Bose–Bose mixture on the dimerized chain at filling 1/2 + 1/2

Each site of the infinite dimerized chain (odd and even bonds alternate) holds any number of bosons a and b, with n = n_a + n_b. A site has 1 odd bond and 1 even bond.
H = −Σ_odd K_ij − 2 Σ_even K_ij + Σ u_i, with K_ij = a_i†a_j + ¼b_i†b_j + h.c. and u = 8n_a(n_a − 1) + 8n_b(n_b − 1) + 12n_a n_b.
Bound e, the lowest energy per site at mean density ⟨n_a⟩ = 1/2 and ⟨n_b⟩ = 1/2.

Bounds and percentage ranges are rounded outwards (lower ends down, upper ends up), and the tail's coefficients down. Gaps and other percentages come from the printed numbers.

Anderson's bound writes H as a sum of overlapping cluster Hamiltonians h, each at least its lowest level. A chemical potential handles the density: replacing u by v = u − 0.99n_a − 1.92n_b shifts e by −1.455. Each h conserves N = Σ n, so small N can be diagonalized (levels at or near the minimum are rounded down, to certified floors). For the tail of large N, h is bounded by a sum of one-site floors, since K_ij ≤ κ_i + κ_j with κ = n_a + ¼n_b, and minimizing over the composition gives u ≥ 7n² − 8n. Of the coefficients of n_a and n_b, the lower is used for n.
An odd bond has h = −K₁₂ + (1/3)(v₁ + v₂). On |a, b⟩, |ab, 0⟩ (symmetrized) it is [−0.97, −5/4; −5/4, 3.03]. For N = 0…2 the lowest levels, with their (N_a, N_b), are 0, −1.33001 (1, 0), −1.3285 (1, 1). For whole n the floor is (7/3)n² − 3.9967n ≥ 3n − 4.6634 on each end, so h ≥ 3N − 9.3268, which is at least −0.3268 from N = 3 on.
An even bond has 2 times the h of an odd bond.
So e ≥ 1.455 + 1/2 × (−1.33001) + 1/2 × (−2.66002) ≥ −0.5401.

For the star of bonds around a site, let h be 0.76u − 5.14n_a − 5.43n_b at the centre, plus 0.01u + 0.12n_a + 0.01n_b − 0.5K for its odd neighbour, plus 0.23u − 1.3n_a − 1.55n_b − K for its even neighbour. For N = 0…5 the lowest levels, with their (N_a, N_b), are 0, −5.4489 (0, 1), −7.01446 (0, 2), −7.012 (0, 3), −6.9047 (3, 1), −6.6594 (3, 2), and none is below −6.2779 from there to N = 12. For whole n the floor is 5.32n² − 12.72n ≥ n − 8.4 on the centre, 0.07n² − 0.46n ≥ n − 7.6 on one tip and 1.61n² − 4.14n ≥ n − 3.84 on one tip, so h ≥ N − 19.84, which is at least −6.84 from N = 13 on. The stars add up to H with u replaced by u − 6.32n_a − 6.97n_b, so e ≥ 6.645 − 7.01446 ≥ −0.3695.

Trial states bound e from above. The best Gutzwiller product of one-site states that was found has n = 1. On-site energy 0 and hopping 0 give e ≤ 0.0000. Products of clusters of 2 sites, holding all the even bonds, give −0.2516. Matrix-product states of bond dimension 2, 4, 8 and 12 give −0.2022, −0.3193, −0.3193 and −0.3193.

In the table, a cluster's bonds first have equal weights within a class, each with its share of its ends. Then each u, n_a, n_b and bond gets its own weight. The chemical potential is optimized for every entry. Sectors up to the listed N are certified one by one, on symmetric states, which hold the lowest level by Perron–Frobenius. An asterisk means that the tail's floor is reached, so a higher N could do better. Gaps from the reweighted bounds to −0.3193 are relative to T = 0.620, the size of the hopping energy in the matrix-product state.
clusters | sites | N ≤ | states in the largest sector | e ≥ (equal) | e ≥ (reweighted) | gap | seconds
bonds | 2, 2 | 18 | 50 | −0.5378 | −0.5378 | 35% | 1
stars | 3 | 12 | 784 | −0.4069 | −0.3667* | 7.6% | 4
4 consecutive sites | 4, 4 | 16 | 13625 | −0.3959 | −0.3391 | 3.2% | 74
5 consecutive sites | 5 | 11 | 26460 | −0.3752 | −0.3311* | 1.9% | 43

For the 5 consecutive sites, leaving the weights of n, of u or of the bonds unoptimized gives −0.3524, −0.3576 or −0.3437. With all weights free, also making equivalent sites agree on every P(n) up to n = 4 gives −0.3276. Thus −0.3276 ≤ e ≤ −0.3193, and the Gutzwiller bound is too high by 51% to 53% of T.

With the hopping scaled by s, using reweighted stars:
s | e ≥ | Gutzwiller e ≤
1/4 | −0.0217 | 0.0000
1/2 | −0.0890 | 0.0000
3/4 | −0.2041 (limited by the tail) | 0.0000
5/4 | −0.5730 (limited by the tail) | −0.0160
3/2 | −0.8174 (limited by the tail) | −0.1352
2 | −1.3972 (limited by the tail) | −0.5780
As e is concave in s, the true hopping energy at s = 1 is at least (−0.8174 + 0.3193)/0.5 = −0.9962 and at most (−0.3193 + 0.2041)/0.25 = −0.4608.